Two atoms in a one-dimensional trap with a point barrier

Atoms A and B of masses 4 and 1 move on a continuous line, each in a harmonic trap with ħ = ω = 1, at whose centre sits a fixed point barrier C. Pairs repel by gδ(x − x′), with g(AB) = 3, g(AC) = 0.5 and g(BC) = 1. E is the lowest level of even parity.

Bounds are rounded outwards (lower ones down, upper ones up). Gaps come from the printed numbers.

In mass-scaled coordinates this is a plane oscillator, where a pair of reduced mass μ makes a δ line of strength γ = g√μ: 3√(4/5) = 2.6833 for AB, 0.5√4 = 1.0000 for AC and 1√1 = 1.0000 for BC. Each ordering fills a wedge of angle φ, with cos²φ = (4/5) × 4/4² = 1/5 (63.435°) for BAC, cos²φ = (4/5) × 1/1² = 4/5 (26.565°) for ABC and φ = 90° for ACB. Free levels are 1, 3, 3, 3, 5, 5, 5, 5, …, and hard cores on all three pairs give 1 + 180°/90.000° in ACB, so 1 ≤ E ≤ 3.

In the free state with (0, 0) quanta along and across AB, √π V = 2.6833 + 1.0000 + 1.0000 ≈ 4.683, so first order estimates 1 + 4.683/√π = 3.642, beyond even the hard-core value.

Weinstein weakens each line by letting it act on only n Hermite modes. With G their free resolvent, each negative eigenvalue of 1/γ + G(ε) is a level lifted above ε. Take ε = 2.06 and the mode exp(−x²/2), which leaves 1.56 for the motion across. On one line G = Γ(−0.53)/2Γ(−0.03) = 0.0524. Between lines √π G = Σⱼ C(2j, j) 4⁻ʲ cos²ʲφ/(2j + 1 − ε):
AB and AC: −1/1.06 + (1/10)/0.94 + (3/200)/2.94 + (1/400)/4.94 + (7/16000)/6.94 + …, so the whole series gives G = −0.4690
AB and BC: −1/1.06 + (2/5)/0.94 + (6/25)/2.94 + (4/25)/4.94 + (14/125)/6.94 + …, so G = −0.2047
AC and BC: −1/1.06, so G = −0.5323.
On AB, AC and BC, 1/γ + G = [[0.3727 + 0.0524, −0.4690, −0.2047], [−0.4690, 1.0000 + 0.0524, −0.5323], [−0.2047, −0.5323, 1.0000 + 0.0524]], with eigenvalues −0.018, 0.928 and 1.62. Of one free level under 2.06, none can stay, so E ≥ 2.06. At 2.11, [[0.468, −0.442, −0.166], [−0.442, 1.095, −0.508], [−0.166, −0.508, 1.095]] lifts zero of one, too few.

Rayleigh–Ritz with polynomials in each wedge's polar coordinates gives upper bounds. Gaps are relative to the shift from 1, about 1.21.
n | trial functions | lower | upper | gap | time
1 | 7 | 2.06 | 2.23 | 14% | 70 ms
2 | 19 | 2.188 | 2.207 | 1.6% | 0.11 s
4 | 61 | 2.2016 | 2.2051 | 0.29% | 0.20 s
8 | 127 | 2.20412 | 2.20508 | 0.079% | 0.33 s
16 | 271 | 2.20478 | 2.20508 | 0.025% | 0.74 s
32 | 433 | 2.204976 | 2.205072 | 0.0079% | 2.1 s
So 2.204976 ≤ E ≤ 2.205072. Eight modes give 1.785 without AB (whose trial ⟨V⟩ is 0.140), 1.832 without AC (whose trial ⟨V⟩ is 0.238) and 1.990 without BC (whose trial ⟨V⟩ is 0.132).

The same methods enclose the other low levels of this symmetry.
level | free | bounds (lower at n = 8) | all cores hard
second | 3 | [3.269279, 3.269315] | 1 + 180°/63.435° ≈ 3.838 in BAC
third | 3 | [4.00255, 4.00328] | 3 + 180°/90.000° ≈ 5.000 in ACB
fourth | 3 | [4.1056, 4.1073] | 1 + 360°/90.000° ≈ 5.000 in ACB
fifth | 5 | [5.238865, 5.238942] | 3 + 180°/63.435° ≈ 5.838 in BAC
sixth | 5 | [5.501634, 5.501669] | 1 + 360°/63.435° ≈ 6.675 in BAC

Scaling all couplings:
g(AB), g(AC), g(BC) | lower at n = 16 | upper
0.3, 0.05, 0.1 | 1.2391969 | 1.2392011
1.5, 0.25, 0.5 | 1.84169 | 1.84184
6, 1, 2 | 2.52176 | 2.52212
30, 5, 10 | 2.89065 | 2.89087